Stretching zero-point energy of singlet FSnCl

Consider the 2 bonds of singlet FSnCl, leaving out all other motion: 1 is Sn–F (1.952 Å, a = 1.72 Å⁻¹); 2 is Sn–Cl (2.386 Å, a = 1.39 Å⁻¹). With Δrᵢ a bond's extension and aᵢ its Morse parameter, let xᵢ = aᵢΔrᵢ ∈ ℝ, pᵢ = −i∂/∂xᵢ and yᵢ = 1 − exp(−xᵢ). Wilson's kinetic matrix and B3LYP/def2-TZVPP force constants, rounded and without couplings under 0.4%, give symmetric matrices g and f. In cm⁻¹, H = p·gp + y·fy, with

p·gp = 3.04p₁² + 1.2p₂² − 0.089p₁p₂,
y·fy = 27300y₁² + 23900y₂² + 3000y₁y₂.

Bound its lowest eigenvalue E. All claims are about this model, not about experiment.

Bounds, including any figure marked "at least" or "at most", are rounded outwards (lower ones down, upper ones up); within lower bounds, ε and d·η/2 are rounded up, and the bonds' energies down, while the full N is shrunk slightly. The percentages below come from the printed numbers.

Uncoupled, each bond would be a Morse oscillator with energy √(gᵢᵢfᵢᵢ) − gᵢᵢ/4, in all 287.3233 + 169.0517 = 456.3750. Since |2gᵢⱼpᵢpⱼ| ≤ ε(gᵢᵢpᵢ² + gⱼⱼpⱼ²) for ε = |gᵢⱼ|/√(gᵢᵢgⱼⱼ), and likewise for f, paying for the cross terms leaves the shares (0.976, 0.976) of the gᵢᵢ and (0.941, 0.941) of the fᵢᵢ. So E ≥ 275.34 + 162 = 437.34, and with one quantum in bond 2 the next level is at least 759.59.

Completing a square with any vector field F(x) gives p·gp ≥ div F − F·g⁻¹F. Take F = N(y − η) for a matrix N with diagonal d, so that div F = Σdᵢ(1 − yᵢ), and put η = f⁻¹d/2. What remains is a quadratic form, and

E ≥ tr N − d·η/2 whenever f − Nᵀg⁻¹N ⪰ 0.

For N = diag(283.9, 165.3) that matrix has the pivots 773, 4.89, and E ≥ 449.2 − 0.98. The choice N = √(gf) makes the matrix vanish. Its trace is half the sum of the harmonic frequencies 338.1, 576.1, which before their rounding is at least 457.07600. It has d = (287.95, 169.13) and η = (0.00510, 0.00322), whose unrounded values give d·η/2 ≤ 1.00599. A rounded version that passes the test exactly is N = [287.95, 7.65; 1.28, 169.12], which gives 456.0640.

From above, take the product of exp(−bᵢ(1 − mᵢ)xᵢ + bᵢyᵢ), with b = (94.76, 141.1) and means ⟨y⟩ = m = (0.0051, 0.00322). Its energy is 227.688 (kinetic) + 227.732 (variances) + 1.007 (m·fm). Ritz's method multiplies it by polynomials in y. Each distance below is to the best opposite bound, 456.070529 or 456.070530, relative to the anharmonic correction 1.00599.

method | bound | distance | time
N diagonal | ≥ 448.22 | 780% | 20 ms
N full (4 entries) | ≥ 456.07001 | 0.052% | 2 ms
degree 0 (1 function) | ≤ 456.43 | 36% | 10 ms
degree 2 (6 functions) | ≤ 456.0721 | 0.16% | 10 ms
degree 4 (15 functions) | ≤ 456.070535 | 0.00060% | 10 ms
degree 6 (28 functions) | ≤ 456.070530 | 9.9×10⁻⁵% | 10 ms

Temple's inequality, with the variance 1.765×10⁻⁵ at degree 6 and the next level's bound 759.59, gives E ≥ 456.070529. That beats the full N. So 456.070529 ≤ E ≤ 456.070530 for singlet FSnCl, and the uncoupled value is too high by at least 0.30.

Relative to the diagonal, bonds 1 and 2 are coupled by −0.023 in g and 0.059 in f, and their y's have correlation −0.040 in the Ritz state. Ignoring it costs at most 7.9 from below (N diagonal) and at most 0.36 from above (a product).

Gaps and ratios use the printed bounds unless stated. Intermediate decimals and uncertified values are each rounded from full precision. The final lower bound is from Temple's inequality. The rounded N that is printed proves less.